The 1sσ level of NB¹¹⁺ at R = 0.5 bohr

An electron in ℝ³ has H = −½Δ − 7/r_A − 5/r_B in atomic units, with A and B fixed 0.5 apart. In ξ = (r_A+r_B)/0.5 and η = (r_B−r_A)/0.5, 1sσ has axial angular momentum m = 0, no node in ξ and no node in η. We enclose the 1sσ eigenvalue E.

Bounds are rounded outwards (lower ones down, upper ones up). Gaps and percentages come from the printed numbers, unless stated otherwise.

At R = 0 the level is the 1s state of charge 12, at −72. At large R, 1sσ becomes A's n = 1 parabolic state with n₁ = 0, n₂ = 0, at −49/2. The multipole series −49/2 − 5/R estimates −34.50, without proof.

With E = −8p², 2r_Ar_B(H−E) splits into
X = −∂(ξ²−1)∂ + p²(ξ²−1) − 6ξ on ξ > 1 and Y = −∂(1−η²)∂ + p²(1−η²) − η on |η| < 1.
Let α be X's lowest eigenvalue, and β Y's lowest. Both grow with p, and they cancel at the p of 1sσ. So any p and λ with α ≥ λ ≥ −β prove E ≥ −8p², and the reverse inequalities prove the reverse.

For a lower bound take p = 2.1 and λ = −2.25, and put ν = 6/2p = 10/7 and x = 4.2(ξ−1). Expand in Laguerre functions, f = e^(−x/2) Σ cₖLₖ(x). X is the diagonal 8.4(k+1/2) − ν(ν−1) − 6, plus D†D with D = x d/dx + x/2 − 3/7. D†D is a sum of squares that link neighbouring k. Dropping the squares that reach k ≥ 2 can only lower X + 2.25. It leaves a diagonal tail ≥ 16.6 and this form, exact in the proof and rounded here:
−0.1622c₀² + 8.238c₁² + (0.4286c₀ + c₁)².
Gaussian elimination, here and below on the exact form, gives the pivots 0.0214 (c₀), 0.666 (c₁). Each negative one counts an eigenvalue under λ, and with no negative pivot, α ≥ −2.25.

On series Σ (2l+1)uₗPₗ(η) of Legendre polynomials, Y − 2.25 has the form Σ [(2l+1)(l²+l−3.25)uₗ² + (l+1)(uₗ−uₗ₊₁)² + 4.41(l+1)(l+2)(uₗ−uₗ₊₂)²/(2l+3)]. Dropping the squares that reach l ≥ 6 leaves a tail ≥ 38.75 and this symmetric 6×6 band matrix:
l | diagonal | to l+1 | to l+2 | pivot
0 | 0.69 | −1 | −2.94 | 0.690
1 | 4.542 | −2 | −5.292 | 3.09
2 | 29.25 | −3 | −7.56 | 4.05
3 | 83.34 | −4 | −9.8 | 27.8
4 | 167.3 | −5 | – | 122
5 | 309.1 | – | – | 304
With no negative pivot, β ≥ 2.25 and E ≥ −8(2.1)² ≥ −35.28.

For an upper bound keep every square, but set the coefficients with k ≥ 2 or l ≥ 6 to zero, which can only raise α and β. At p = 2.09, λ = −2.25 and ν = 300/209, X + 2.25 gives
−0.1950c₀² + 8.165c₁² + (0.4354c₀ + c₁)² + (−0.5646c₁)²,
which is about −0.0054 at (c₀, c₁) = (1, 0), so α < −2.25. Y − 2.25 gives Σ [(2l+1)(l²+l−3.25)uₗ² + (l+1)(uₗ−uₗ₊₁)² + 4.3681(l+1)(l+2)(uₗ−uₗ₊₂)²/(2l+3)], which is about −1.7 at (u₀, u₁, u₂, u₃, u₄, u₅) = (39, 12, 5, 1, 0, 0). So β < 2.25 and E < −34.94.

Keeping N Laguerre and L Legendre terms, and tuning p, gives these bounds on E. The spreads are the distances between the two bounds on α, and on β, at the true p.
N | L | α spread | β spread | lower | upper | gap/(−E) | time
0 | 0 | – | – | −94.9 | none | – | 8 ms
2 | 2 | 0.0007 | 3 | −76.6 | −32.8 | 125% | 6 ms
2 | 4 | 0.0007 | 0.1 | −36.05 | −35.13 | 2.6% | 7 ms
2 | 6 | 0.0007 | 0.0003 | −35.1753 | −35.1680 | 0.021% | 7 ms
3 | 8 | 1×10⁻⁵ | 2×10⁻⁷ | −35.16898 | −35.16887 | 0.00031% | 7 ms
4 | 8 | 6×10⁻⁷ | 2×10⁻⁷ | −35.1689041 | −35.1688983 | 1.6×10⁻⁵% | 6 ms
5 | 10 | 3×10⁻⁸ | 6×10⁻¹¹ | −35.16889949 | −35.16889924 | 7.1×10⁻⁷% | 7 ms
The first row, with no squares, solves 2p + 3/p − 9/p² = 7. With long cuts but one whole group of squares omitted, the bound is −75.3 without p²(1−η²) (114% too low), −39.8 without (1−η) (13% too low) and −36.3 without D†D (3.2% too low). The estimate −34.50 was 1.9% too high.

Uncertified, the eigenfunctions of X and Y for 1sσ have ⟨ξ⟩ = 1.261, ⟨ξ²⟩ = 1.657, ⟨η⟩ = 0.576 and ⟨η²⟩ = 0.537. So ⟨1/r_A⟩ = 4(1.261 + 0.576)/(1.657 − 0.537) = 6.56, ⟨1/r_B⟩ = 4(1.261 − 0.576)/(1.657 − 0.537) = 2.45. Their unrounded values give ⟨−½Δ⟩ = 23.0 and, by the virial theorem, dE/dR = 24.

Stretching NB¹¹⁺ in 1sσ, cuts that reach a gap of 0.01% before rounding give:
R | p | N | L | E
0.25 | 1.2 | 3 | 5 | [−45.890, −45.888]
0.5 | 2.1 | 3 | 6 | [−35.172, −35.168]
0.8 | 3.1 | 2 | 8 | [−30.838, −30.835]
1.2 | 4.5 | 2 | 9 | [−28.681, −28.679]
2 | 7.3 | 2 | 11 | [−27.003, −27.001]
4 | 14 | 2 | 14 | [−25.753, −25.749]